Casimir inequalities for a spin-(1, 3/2, ½, 1, ½) Heisenberg branched chain with five sites and two pendant spins per cell

Each cell n ∈ ℤ has spins aₙ, bₙ, cₙ, dₙ and fₙ of lengths 1, 3/2, ½, 1 and ½ (ħ = 1), and

H = Σₙ [4 (aₙ·bₙ + bₙ·dₙ) + 3 (bₙ·cₙ + cₙ·fₙ + fₙ·cₙ₊₁)].

Bound the ground-state energy per cell, e, in exact rationals by adding angular momenta.

Bounds and percentage ranges are rounded outwards (lower ends down, upper ends up), but a fraction's decimal after ≈ is rounded to the nearest. The gap and percentages come from the printed bounds.

Averaged over n, let x = ⟨aₙ·bₙ + bₙ·dₙ⟩/2, y = ⟨bₙ·cₙ⟩ and z = ⟨cₙ·fₙ + fₙ·cₙ₊₁⟩/2, so that e = 8x + 3y + 6z. A block here is two groups of spins, with one coupling inside each and one between them. The pairs in a group of total length A add up to [A(A + 1) − Σs(s + 1)]/2, and groups of lengths A ≥ B have a scalar product in [−B(A + 1), AB]. A block's lowest level, averaged over its images under the lattice's symmetries, is a linear inequality on the means, and a linear program combines these.

Single bonds give x ≥ −5/2, y ≥ −5/4 and z ≥ −3/4, so e ≥ −20 − 15/4 − 9/2 = −113/4 = −28.25.

Blocks of three spins:
- b₁·(a₁ + d₁) ≥ −3/2×(2 + 1), so x ≥ −9/4 (the last optimum had −5/2).
- c₁·(b₁ + f₁) ≥ −½×(2 + 1), so y + z ≥ −3/2 (was −2).
- f₁·(c₁ + c₂) ≥ −½×(1 + 1), so z ≥ −1/2 (was −3/4).
Then e = 8x + 3(y + z) + 3z ≥ −18 − 9/2 − 3/2 = −24. An optimal point is x = −9/4, y = −1, z = −1/2.

Blocks of four spins:
- c₂·(f₁ + b₂ + f₂) ≥ −½×(5/2 + 1), so y + 2z ≥ −7/4 (was −2).
Then e = 8x + 3(y + 2z) ≥ −18 − 21/4 = −93/4 = −23.25. An optimal point is x = −9/4, y = −3/4, z = −1/2. Such blocks of five or six gain nothing in x, y and z alone.

All two-group blocks of up to six among seven consecutive spins (ordered a₁, b₁, c₁, d₁, f₁, a₂, …), with 16 unknowns, stay at −93/4.

From above, take products of blocks in which two groups at full length are coupled to their least total spin. The projection theorem gives the moments, and a bond between blocks has their product. Periods of 1 and 2 cells were searched.
- Single spins, repeated every cell: point a₁, c₁, d₁ up and b₁, f₁ down. Then x = −3/2, y = −3/4 and z = −1/4, so e ≤ −63/4 = −15.75.
- Pairs, repeated every cell: couple b₁ with a₁ to total spin ½, pointing up, so that ⟨a₁·b₁⟩ = −5/2, ⟨bᶻ₁⟩ = 5/6 and ⟨aᶻ₁⟩ = −1/3; point f₁ up and c₁, d₁ down. Then x = (−5/2 − 5/6)/2 = −5/3, y = −5/12 and z = −1/4, so e ≤ −193/12 ≈ −16.0833.
- Up to five spins, repeated every cell: couple a₁ + c₁ + d₁ (spin 5/2) with b₁ + f₁ (spin 2) to total spin ½, pointing up, so that, for example, ⟨b₁·c₁⟩ = −21/20, ⟨c₁·f₁⟩ = −7/20, ⟨a₁·b₁⟩ = −21/10, ⟨a₁·f₁⟩ = −7/10, ⟨cᶻ₁⟩ = 7/30, ⟨aᶻ₁⟩ = 7/15, ⟨bᶻ₁⟩ = −1/2 and ⟨fᶻ₁⟩ = −1/6. Then x = −21/10, y = −21/20 and z = (−7/20 − 7/180)/2 = −7/36, so e ≤ −1267/60 ≈ −21.1167.

Numerically, locally translation-invariant density matrices on 8 spins certify e ≥ −22.256 (0.8 s for the best cluster tried), and a matrix-product state of bond dimension 32 certifies e ≤ −22.042 (0.8 s). The gap between the rational bounds −93/4 and −1267/60 is 2.13, about 9.7% of |e| ≈ 22.042. By the numerical bounds, the rational lower bound's own error is 46 to 57% of that gap.

The matrix-product state has x = −2.1883, y = −0.7539 and z = −0.3791 (uncertified). Its excess over −93/4 is the sum of each inequality's slack times its multiplier:

inequality | slack | multiplier | product
x ≥ −9/4 | 0.0617 | 8 | 0.4936
y + 2z ≥ −7/4 | 0.2379 | 3 | 0.7137

These products, from the rounded means, add up to 1.2073.